Boundary terms in a cluster bound for the extended Hubbard model of poly(thieno[3,2-b]thiophene-2,5-diyl ketone)

An infinite chain of C7H2OS2 units is modelled by one π orbital on each of the sites A, B, D, E, G, L, M (carbon); C, F (sulfur); O (carbonyl oxygen). Each cell's bonds, with the far end's cell offset in brackets, are of seven types:
  α: A–B, G–L, with t = 2.6
  β: D–E, with t = 2.6
  γ: M–O, with t = 2.6
  δ: B–D, E–G, with t = 2.2
  ζ: L–M, M–A(1), with t = 2.2
  θ: A–C, F–L, with t = 1.7
  ι: C–E, D–F, with t = 1.7
Coordination numbers are 3 for A, D, E, L and M, 2 for B, C, F and G, and 1 for O.

  H = Σ_bonds [−t T_ij + V q_i q_j] + Σ_sites [(U/2) q_i² + ε q_i],

with T_ij = Σ_σ (c†_iσ c_jσ + h.c.) and q_i = n_i − Z_i. Here V = 1 and U = 5; ε = 0, Z = 1 on A, B, D, E, G, L and M; ε = 0, Z = 2 on C and F; ε = −2.4, Z = 1 on O. Energies are in eV. There are n = 11/10 electrons per site, or 11 per cell (the neutral chain has 12 per cell, so it is doped), and e is the ground-state energy per site.

Take the clusters I = D0 E0 F0 G0 L0 M0 and II = D0 E0 G0 L0 M0 O0, with sites numbered 1 to 6 in that order. Sites are named by position, so B1 is site B of cell 1. Which equalities between the means of equivalent operators raise their lower bound on e most, starting from equal weights?

Bounds are rounded outwards (lower ones down, upper ones up). Gaps and percentages come from the printed numbers.

Averaging a ground state over the lattice's symmetries keeps its energy and gives equivalent terms equal means. The equivalent sites are A ~ L, B ~ G, C ~ F and D ~ E. So if a cluster operator h has the same total coefficient, for each type of term, as one cell of H − μ Σ q_i, then 10e + μ = ⟨h⟩, which is at least the lowest level λ of h over all sectors of particle number and Sᶻ. Each bound has its own best μ, and a cluster's means refer to a mixture of the lowest states of h with the right density. Cluster I has the bonds α 45, β 12, δ 24, ζ 56, θ 35, ι 13. Cluster II has the bonds α 34, β 12, γ 56, δ 23, ζ 45. Equal weights on all their symmetric copies give
  h on I = −2.6 T_45 − 1.3 T_12 − 2.2(T_24 + T_56) − 3.4(T_13 + T_35) + 2.5(q_4² + q_5²) + 5 q_3² + 1.25(q_1² + q_2² + q_6²) + (q_2 q_4 + q_4 q_5 + q_5 q_6) + 0.5 q_1 q_2 + 2(q_1 q_3 + q_3 q_5) − μ[(q_4 + q_5) + 2 q_3 + 0.5(q_1 + q_2 + q_6)],
  h on II = −2.6(T_34 + T_56) − 1.3 T_12 − 2.2(T_23 + T_45) + 2.5(q_3² + q_4² + q_6²) + 1.25(q_1² + q_2² + q_5²) + (q_2 q_3 + q_3 q_4 + q_4 q_5 + q_5 q_6) + 0.5 q_1 q_2 − 2.4 q_6 − μ[(q_3 + q_4 + q_6) + 0.5(q_1 + q_2 + q_5)],
and, adding the two λ, e ≥ −2.3927 at μ ≈ 0.08. The largest sector has 400 states. Some of the means that should agree are (uncertified)
  q_5² in I 0.437, q_4² in II 0.369;
  q_1² in I 0.482, q_2² in I 0.415, q_1² in II 0.316, q_2² in II 0.392;
  q_6² in I 0.480, q_5² in II 0.457;
  T_45 in I 0.943, T_34 in II 1.501;
  q_4 q_5 in I −0.115, q_3 q_4 in II −0.227;
  T_12 in I 0.870, T_12 in II 1.576;
  q_1 q_2 in I −0.114, q_1 q_2 in II −0.241;
  T_24 in I 1.611, T_23 in II 1.035;
  q_2 q_4 in I −0.271, q_2 q_3 in II −0.136;
  T_56 in I 1.436, T_45 in II 0.831;
  q_5 q_6 in I −0.244, q_4 q_5 in II −0.104;
  q_5 in I 0.051, q_4 in II 0.029;
  q_1 in I −0.258, q_2 in I 0.033, q_1 in II −0.070, q_2 in II −0.001;
  q_6 in I −0.347, q_5 in II −0.214.

Upper bounds come from trial states. Uncorrelated sites, filled at random so as to minimize just the on-site terms, have energy about 0.2609. A Hartree–Fock state (local spins up to 0.21, a net spin of 0.05 per site) gives e ≤ −1.8113. Matrix-product states of bond dimension 16, 40 and 100 give e ≤ −1.8782, −1.8971 and −1.8987, the last with Sᶻ = 1/2 per cell. A gap is the distance from a lower bound to −1.8987, relative to the energy 0.2609 + 1.8987 = 2.1596 gained over the uncorrelated sites.

If operators O₁ and O₂ are equivalent in the lattice, a multiple of O₁ − O₂ may be added to h, and the best one forces ⟨O₁⟩ = ⟨O₂⟩. We write X_ij = Σ_σ (c†_iσ c_jσ + h.c.)(n_i,−σ − ½) and Y_ij = Σ_σ (c†_iσ c_jσ + h.c.)(n_i,−σ − n_j,−σ)². For the five types of operator whose means disagree most, among simple ones on up to three orbitals, imposing just the most violated relation gives
  Y_12 in II − Y_12 in I, with mean 0.868: e ≥ −2.3541;
  T_15 in II − T_16 in I, with mean 0.716: e ≥ −2.3597;
  T_12 in II − T_12 in I, with mean 0.706: e ≥ −2.3644;
  Y_34 in II − Y_45 in I, with mean 0.649: e ≥ −2.3598;
  Y_24 in I − Y_23 in II, with mean 0.648: e ≥ −2.3659.
Each step below makes such trials and keeps the best, reoptimizing all coefficients. An arrow is a translation, and ~ another symmetry.
step | O₁ | O₂ | their sites | ⟨O₁⟩, ⟨O₂⟩ before | both after | lower bound | its rise as a share of the starting gap
1 | Y_12 in II | Y_12 in I | D0 E0 → D0 E0 | 1.382, 0.514 | 0.830 | −2.3541 | 7.8%
2 | q_1² T_56 in I | q_1² T_45 in II | D0 L0 M0 → D0 L0 M0 | 0.664, 0.173 | 0.517 | −2.3269 | 5.5%
3 | T_15 in II | T_16 in I | D0 M0 → D0 M0 | −0.319, −0.787 | −0.454 | −2.3139 | 2.6%
4 | q_2 in I | q_1 in II | E0 ~ D0 | 0.132, −0.246 | 0.058 | −2.3014 | 2.5%
5 | T_24 in II | T_25 in I | E0 L0 → E0 L0 | 0.255, −0.198 | 0.061 | −2.2776 | 4.8%
6 | X_54 in II | X_65 in I | M0 L0 → M0 L0 | −0.042, −0.354 | −0.081 | −2.2692 | 1.7%
7 | q_6² T_15 in I | q_5² T_14 in II | M0 D0 L0 → M0 D0 L0 | −0.126, −0.405 | −0.252 | −2.2593 | 2.0%
8 | q_1 in I | q_2 in II | D0 ~ E0 | 0.136, −0.102 | 0.017 | −2.2537 | 1.1%
9 | q_5² T_34 in II | q_6² T_45 in I | M0 G0 L0 → M0 G0 L0 | 0.553, 0.329 | 0.507 | −2.2500 | 0.7%

At step 3 the largest mismatch, 0.490 between q_5 T_34 in II and q_6 T_45 in I, would have gained 0.0064, against 0.0130 for the one kept. Steps 1, 2, 3, 5, 6, 7 and 9 bring in operators that h did not contain. Rounded to three decimals, the final certificate, at μ = −1.671, adds to h
  0.82(Y_12 in II − Y_12 in I) + 0.959(q_1² T_56 in I − q_1² T_45 in II) + 1.138(T_15 in II − T_16 in I) + 1.051(q_2 in I − q_1 in II) + 0.901(T_24 in II − T_25 in I) + 0.874(X_54 in II − X_65 in I) + 0.459(q_6² T_15 in I − q_5² T_14 in II) + 0.518(q_1 in I − q_2 in II) + 0.294(q_5² T_34 in II − q_6² T_45 in I).
With 0, 1, 2, … electrons the lowest levels are about 26.15, 8.51, −2.84, −8.24, −12.11, −13.13, −13.385, −13.385, −12.38, −6.42, 0.48, 9.07, 19.67 on I; 12.20, 4.43, −1.75, −6.40, −9.46, −10.786, −10.786, −10.785, −9.60, −5.25, 0.43, 9.20, 19.30 on II. The proved minima give e ≥ [−13.3850 − 10.7859 + 1.671]/10 ≥ −2.2500.

Optimizing the weights of H's terms imposes 20 relations and gives −2.2767. Whole families, with S_i the spin at i, P_ij = c†_i↑ c†_i↓ c_j↓ c_j↑ + h.c., S_ij = ½ c†_i σ c_j + h.c. (σ being the Pauli matrices) and R_kij = c†_k↑ c†_k↓ (c_i↓ c_j↑ + c_j↓ c_i↑) + h.c., add to that:
family | more relations | lower bound | share of that gap closed
+ T_ij | 6 | −2.2121 | 17%
+ S_k·S_ij | 30 | −2.2215 | 15%
+ q_k² T_ij | 30 | −2.2260 | 13%
+ Y_ij | 10 | −2.2330 | 12%
+ R_kij | 30 | −2.2417 | 9.3%
+ q_k T_ij | 30 | −2.2508 | 6.9%
+ S_i·S_j | 10 | −2.2536 | 6.1%
+ q_k S_i·S_j | 30 | −2.2560 | 5.5%
+ q_k² S_i·S_j | 30 | −2.2567 | 5.3%
+ X_ij | 21 | −2.2643 | 3.3%
+ P_ij | 10 | −2.2664 | 2.7%
+ q_i q_j | 6 | −2.2680 | 2.3%
+ q_i q_j² | 21 | −2.2745 | 0.6%
+ q_i² q_j² | 10 | −2.2755 | 0.3%
+ q_k q_i q_j | 10 | −2.2757 | 0.3%
+ the families on up to two orbitals together | 94 | −2.1986 | 21%
The first eight families' largest mismatches at the optimized weights are T_15 in II −0.121 against T_16 in I −0.820; S_1·S_24 in II 0.274 against S_1·S_25 in I 0.096; q_4² T_15 in II −0.059 against q_5² T_16 in I −0.343; Y_15 in II −0.060 against Y_16 in I −0.464; R_514 in II −0.030 against R_615 in I −0.206; q_1 T_26 in I 0.188 against q_1 T_25 in II 0.035; S_1·S_5 in I −0.023 against S_1·S_4 in II −0.143; q_2 S_1·S_6 in I 0.033 against q_2 S_1·S_5 in II 0.004.
The last row took 8 s from a warm start, and the nine chosen relations reach 74% of its gain over their starting point.

The gap 0.2999 of the best bound splits among the terms of H by the difference of their uncertified means:
term | coefficient per site | mean in the bound | in the best trial state | part of the gap
q_i² on A and L | 0.5 | 0.411 | 0.399 | −0.006
q_i² on C and F | 0.5 | 0.536 | 0.314 | −0.111
q_i² on M | 0.25 | 0.437 | 0.419 | −0.005
q_i² on O | 0.25 | 0.367 | 0.340 | −0.007
q_i on O | −0.24 | 0.231 | 0.151 | 0.019
T_ij on α bonds | −0.52 | 1.128 | 1.201 | −0.038
T_ij on β bonds | −0.26 | 1.047 | 1.100 | −0.014
T_ij on γ bonds | −0.26 | 1.338 | 1.516 | −0.046
T_ij on δ bonds | −0.44 | 1.431 | 1.181 | 0.110
q_i q_j on δ bonds | 0.2 | −0.224 | −0.154 | 0.014
T_ij on ζ bonds | −0.44 | 1.188 | 0.737 | 0.198
q_i q_j on ζ bonds | 0.2 | −0.170 | −0.062 | 0.022
T_ij on θ bonds | −0.34 | 0.740 | 0.898 | −0.054
T_ij on ι bonds | −0.34 | 1.238 | 0.639 | 0.204
q_i q_j on ι bonds | 0.2 | −0.182 | −0.052 | 0.026
Six smaller terms, not listed, make up −0.012.

Result: −2.1986 ≤ e ≤ −1.8987 eV, a gap of 14%. The lower bound comes from adding the families on up to two orbitals together, by a separate certificate that is not shown. The best mean-field energy found, −1.8113, is too high by 0.0874 to 0.3873.